A contact force in a quartic potential

(a) A particle on the line has H = −d²/dx² − δ(x) + V with V = x⁴/4 − x²/4 + 4|x| (ħ²/2m = 1). Enclose its lowest energy E₀.
(b) As in (a), with V = x⁴/2 − x²/4 + 4|x|.
(c) As in (a), with V = 9x⁴ − x²/4 + 4|x|.

Bounds are rounded outwards (lower ones down, upper ones up). Gaps and percentages come from the rounded numbers as printed.

(a) The ground state is even, so work on x > 0. The energy is ∫(ψ′² + Vψ²) − (1/2)ψ(0)². Completing the square with any W gives ∫((ψ′ + Wψ)² + Uψ²), with U = V + W′ − W², plus a boundary term. The boundary term is (W(0) − 1/2)ψ(0)², so W(0) = 1/2 gives E₀ ≥ inf U.

For W = 1/2, U = x⁴/4 − x²/4 + 4x − 1/4, and
  U + 1/4 = x⁴/4 − x²/4 + 4x = x(x − 2)²(x/4 + 1) + 11x²/4 ≥ 0
so E₀ ≥ −1/4 = −0.25.

With W = 1/2 + ax, inf U is largest near a = 1.41. For W = 1/2 + 7x/5, U = x⁴/4 − x²/4 + 4x + 7/5 − (49x²/25 + 7x/5 + 1/4), and
  U − 23/20 = x⁴/4 − 221x²/100 + 13x/5 = (1/4)x²(x − 2)² + x(x − 321/200)² + 959x/40000 ≥ 0
so E₀ ≥ 23/20 = 1.15.

With W = 1/2 + ax + bx², inf U is largest near a = 1.79 and b = −0.500. For W = 1/2 + 71x/40 − 19x²/40, U = x⁴/4 − x²/4 + 4x + 71/40 − 19x/20 − (361x⁴/1600 − 1349x³/800 + 4281x²/1600 + 71x/40 + 1/4), and
  U − 61/40 = x(x − 1)²(39x/1600 + 73/120) + (169/150)x(x − 10/13)² ≥ 0
so E₀ ≥ 61/40 = 1.525.

Upper bound. In this form of the energy a trial state needs no condition at 0. Take ψ = (1 + 7x/3)φ with φ = e^(−5x/2), so that ψ′/φ = −35x/6 − 1/6. Averaging over the normalized φ², ⟨xⁿ⁺¹⟩/⟨xⁿ⟩ = (n + 1)/5, so ⟨x⟩ = 1/5, ⟨x²⟩ = 2/25, ⟨x³⟩ = 6/125, ⟨x⁴⟩ = 24/625, ⟨x⁵⟩ = 24/625 and ⟨x⁶⟩ = 144/3125. Then
  norm = ⟨49x²/9 + 14x/3 + 1⟩ = 98/225 + 14/15 + 1 = 533/225
  kinetic = ⟨1225x²/36 + 35x/18 + 1/36⟩ = 49/18 + 7/18 + 1/36 = 113/36
  potential = ⟨49x⁶/36 + 7x⁵/6 − 10x⁴/9 + 371x³/18 + 221x²/12 + 4x⟩ = 196/3125 + 28/625 − 16/375 + 371/375 + 221/150 + 4/5 = 20797/6250
Also ψ(0)²/∫φ² = 5, so E₀ ≤ (113/36 + 20797/6250 − 5/2)/(533/225) < 1.675.

So 1.525 ≤ E₀ ≤ 1.675, a gap of 7.9% of the height above the sum of min V and the bare contact level (1.90). Numerically (uncertified) E₀ ≈ 1.6487. On the same scale the lower bounds −0.250, 1.150 and 1.525 miss it by 100%, 26% and 6.5%, and the upper by 1.4%.

(b) The boundary term is (W(0) − 1/2)ψ(0)², so W(0) = 1/2 gives E₀ ≥ inf U.

For W = 1/2, U = x⁴/2 − x²/4 + 4x − 1/4, and
  U + 1/4 = x⁴/2 − x²/4 + 4x = x(x − 3/2)²(x/2 + 3/2) + 25x²/8 + 5x/8 ≥ 0
so E₀ ≥ −1/4 = −0.25.

With W = 1/2 + ax, inf U is largest near a = 1.57. For W = 1/2 + 25x/16, U = x⁴/2 − x²/4 + 4x + 25/16 − (625x²/256 + 25x/16 + 1/4), and
  U − 21/16 = x⁴/2 − 689x²/256 + 39x/16 = x(x − 3/2)²(x/2 + 787/4608) + (6125/4608)x(x − 87/70)² ≥ 0
so E₀ ≥ 21/16 > 1.312.

With W = 1/2 + ax + bx², inf U is largest near a = 1.83 and b = −0.561. For W = 1/2 + 11x/6 − x²/2, U = x⁴/2 − x²/4 + 4x + 11/6 − x − (x⁴/4 − 11x³/6 + 103x²/36 + 11x/6 + 1/4), and
  U − 31/20 = x⁴/4 + 11x³/6 − 28x²/9 + 7x/6 + 1/30 = (x − 3/4)²(x²/4 + 53x/24 + 8/135) + 13x²/8640 + 77x/5760 ≥ 0
so E₀ ≥ 31/20 = 1.55.

Upper bound. Take ψ = (1 + 2x)φ with φ = e^(−5x/2), so that ψ′/φ = −5x − 1/2. Averaging over the normalized φ², ⟨xⁿ⁺¹⟩/⟨xⁿ⟩ = (n + 1)/5, so ⟨x⟩ = 1/5, ⟨x²⟩ = 2/25, ⟨x³⟩ = 6/125, ⟨x⁴⟩ = 24/625, ⟨x⁵⟩ = 24/625 and ⟨x⁶⟩ = 144/3125. Then
  norm = ⟨4x² + 4x + 1⟩ = 8/25 + 4/5 + 1 = 53/25
  kinetic = ⟨25x² + 5x + 1/4⟩ = 2 + 1 + 1/4 = 13/4
  potential = ⟨2x⁶ + 2x⁵ − x⁴/2 + 15x³ + 63x²/4 + 4x⟩ = 288/3125 + 48/625 − 12/625 + 18/25 + 63/50 + 4/5 = 18311/6250
Also ψ(0)²/∫φ² = 5, so E₀ ≤ (13/4 + 18311/6250 − 5/2)/(53/25) = 45997/26500 < 1.736.

So 1.550 ≤ E₀ ≤ 1.736, a gap of 9.6% of the height above the sum of min V and the bare contact level (1.94). Numerically (uncertified) E₀ ≈ 1.6881. On the same scale the lower bounds −0.250, 1.312 and 1.550 miss it by 100%, 19% and 7.1%, and the upper by 2.5%.

(c) The boundary term is (W(0) − 1/2)ψ(0)², so W(0) = 1/2 gives E₀ ≥ inf U.

For W = 1/2, U = 9x⁴ − x²/4 + 4x − 1/4, and
  U + 1/4 = 9x⁴ − x²/4 + 4x = x(x − 1/2)²(9x + 9) + 13x²/2 + 7x/4 ≥ 0
so E₀ ≥ −1/4 = −0.25.

With W = 1/2 + ax, inf U is largest near a = 2.31. For W = 1/2 + 19x/8, U = 9x⁴ − x²/4 + 4x + 19/8 − (361x²/64 + 19x/8 + 1/4), and
  U − 2 = 9x⁴ − 377x²/64 + 13x/8 + 1/8 = x(x − 1/2)²(9x + 9) + (55/64)(x − 4/11)² + 1/88 ≥ 0
so E₀ ≥ 2.

Upper bound. Take ψ = (1 + 7x/2)φ with φ = e^(−7x/2), so that ψ′/φ = −49x/4. Averaging over the normalized φ², ⟨xⁿ⁺¹⟩/⟨xⁿ⟩ = (n + 1)/7, so ⟨x⟩ = 1/7, ⟨x²⟩ = 2/49, ⟨x³⟩ = 6/343, ⟨x⁴⟩ = 24/2401, ⟨x⁵⟩ = 120/16807 and ⟨x⁶⟩ = 720/117649. Then
  norm = ⟨49x²/4 + 7x + 1⟩ = 1/2 + 1 + 1 = 5/2
  kinetic = ⟨2401x²/16⟩ = 49/8
  potential = ⟨441x⁶/4 + 63x⁵ + 95x⁴/16 + 189x³/4 + 111x²/4 + 4x⟩ = 1620/2401 + 1080/2401 + 285/4802 + 81/98 + 111/98 + 4/7 = 17837/4802
Also ψ(0)²/∫φ² = 7, so E₀ ≤ (49/8 + 17837/4802 − 7/2)/(5/2) < 2.54.

So 2.00 ≤ E₀ ≤ 2.54, a gap of 21% of the height above the sum of min V and the bare contact level (2.57). Numerically (uncertified) E₀ ≈ 2.321. On the same scale the lower bounds −0.25 and 2.00 miss it by 100% and 12%, and the upper by 8.5%.